Cutting a seven-site cluster with 13 bonds into fragments: lower bounds in the attractive Hubbard model

The seven sites have one orbital each, and the 13 bonds are 1–2–…–7, 1–4, 2–5, 2–6, 2–7, 4–6, 4–7 and 5–7. The Hamiltonian is H = −t Σ hᵢⱼ + U Σ nᵢ↑nᵢ↓, where hᵢⱼ = Σσ (c†ᵢσ cⱼσ + h.c.) hops along a bond. Here t = 1 and U = −4, so energies are in units of t.

We bound E₀, the lowest energy of this finite lattice model with four electrons, using interacting pieces of at most six sites.

Bounds are rounded outwards (lower ones down, upper ones up). Gaps and percentages come from the printed numbers.

From above, the best determinant found gives −12.948 and a Lanczos vector of spin 0 over 441 determinants gives E₀ ≤ −13.470, with a hopping energy of −8.25. For a lower bound, put xᵢ = nᵢ − 1 and qᵢ = xᵢ²/2. Since Σxᵢ = −3, the on-site terms equal −4Σqᵢ + 6, and any multiple μ(Σxᵢ + 3) can be subtracted. If H is cut into pieces, E₀ is at least the sum of their lowest eigenvalues, each taken over all electron numbers N and spins S (Anderson's bound).

Start with the triangles and squares. Each term is shared equally among those of the 14 pieces that contain it. Here μ = 0, which leaves a constant of 6. Like pieces share a row.

piece | how many | N, S | energy ≥
−0.25(h₁₂ + h₁₄ + h₂₃ + h₃₄) − (q₁ + q₃) − 0.4(q₂ + q₄) | 1 | 4, 0 | −2.025
−0.25(h₁₂ + h₁₄ + h₂₅ + h₄₅) − q₁ − 0.4(q₂ + q₄) − (4/7)q₅ | 6 | 4, 0 | −1.857
−0.25(h₂₅ + h₂₆) − (1/3)h₅₆ − 0.4q₂ − (4/7)(q₅ + q₆) | 6 | 2, 0 | −1.582
−(1/3)(h₅₆ + h₅₇ + h₆₇) − (4/7)(q₅ + q₆ + q₇) | 1 | 2, 0 | −1.849

So E₀ ≥ 6 − 2.025 − 6×1.857 − 6×1.582 − 1.849 = −18.508. The pieces' ground states disagree: ⟨h₂₅⟩ is 1.00 in {1, 2, 4, 5} but 1.23 in {2, 5, 7} (the symmetry-averaged trial state has 0.57), and ⟨q₂⟩ is 0.340 in {2, 5, 6} but 0.406 in {1, 2, 3, 4} (the trial state has 0.393). Moving a little of a term to the piece where it contributes the higher energy raises the sum.

The next table tunes the shares, then adds a free-electron piece that spans the whole graph (its minimum is −Σ|one-electron levels|), and then lets overlapping pieces trade terms Sᵢ·Sⱼ, xᵢxⱼ and longer hops that cancel in the sum. Each entry has its own tuned μ. A piece that lies inside a larger one is dropped.

pieces | how many | sites in each | equal | tuned | free piece | trades | gap/hopping energy | seconds
bonds | 13 | 2 | −21.72 | −20.31 | −15.87 | −15.87 | 29% | 0.2
stars (a site and its neighbours) | 5 | 3–6 | −16.13 | −15.01 | −14.48 | −14.25 | 9.5% | 3.7
connected triples | 26 | 3 | −20.12 | −18.97 | −15.30 | −15.00 | 19% | 1.3
triangles and squares | 14 | 3–4 | −18.25 | −17.74 | −15.17 | −14.89 | 17% | 1.1
connected sets of four | 30 | 4 | −17.80 | −16.44 | −14.98 | −14.61 | 14% | 2.3
fused triangles and squares (joined in pairs where they share two or more sites) | 5 | 4–6 | −14.94 | −14.76 | −14.44 | −14.22 | 9.1% | 3.9

For the fused triangles and squares, the three steps remove 12%, 22% and 15% of the equal shares' gap.

Here is a whole certificate on the fused triangles and squares, with the shares from the column “trades” rounded. Here μ = −0.17, which leaves a constant of 6.51. Copies are images under the symmetries of H. A piece's slack is its mean in the symmetry-averaged trial state less its bound.

piece | copies | N, S | energy ≥ | slack
−0.28(h₁₂ + h₁₄ + h₂₃ + h₃₄) + 0.02h₁₃ + 0.09(h₁₅ + h₁₆ + h₃₅ + h₃₆) + 0.13h₂₄ − 0.3(h₂₅ + h₂₆ + h₄₅ + h₄₆) − 0.44h₅₆ − (4/3)(q₁ + q₃) − 1.33(q₂ + q₄) − 1.09(q₅ + q₆) + 0.08(x₁ + x₃) + 0.17(x₂ + x₄) + 0.29(x₅ + x₆) − 0.01(x₂x₅ + x₂x₆ + x₄x₅ + x₄x₆) − 0.28(S₂·S₅ + S₂·S₆ + S₄·S₅ + S₄·S₆) − 1.66S₅·S₆ | 3 | 4, 0 | −5.185 | 0.130
−0.06(h₅₆ + h₅₇ + h₆₇) − 0.01q₂ − 0.91(q₅ + q₆ + q₇) + 0.03x₂ + 0.01(x₅ + x₆ + x₇) + 0.02(x₂x₅ + x₂x₆ + x₂x₇) + 0.56(S₂·S₅ + S₂·S₆ + S₂·S₇) + 0.83(S₅·S₆ + S₅·S₇ + S₆·S₇) | 2 | 2, 0 | −1.496 | 0.089
−0.16(h₁₂ + h₁₄ + h₂₃ + h₃₄) − 0.06h₁₃ − 0.18(h₁₅ + h₁₆ + h₁₇ + h₃₅ + h₃₆ + h₃₇) − 0.39h₂₄ − 0.4(h₂₅ + h₂₆ + h₂₇ + h₄₅ + h₄₆ + h₄₇) − 0.44(h₅₆ + h₅₇ + h₆₇) − 0.07(x₁ + x₃) − 0.37(x₂ + x₄) − 0.43(x₅ + x₆ + x₇) | 1 | free | −2.285 | 0.285

So E₀ ≥ 6.51 − 3×5.185 − 2×1.496 − 2.285 = −14.322. The slacks of all copies add up to 0.853, which is this certificate's gap up to rounding, and 46% of that lies in the piece on {1, 2, 3, 4, 5, 6} and its images. The best entry in the table of all the cuts gives −14.22 ≤ E₀ ≤ −13.470.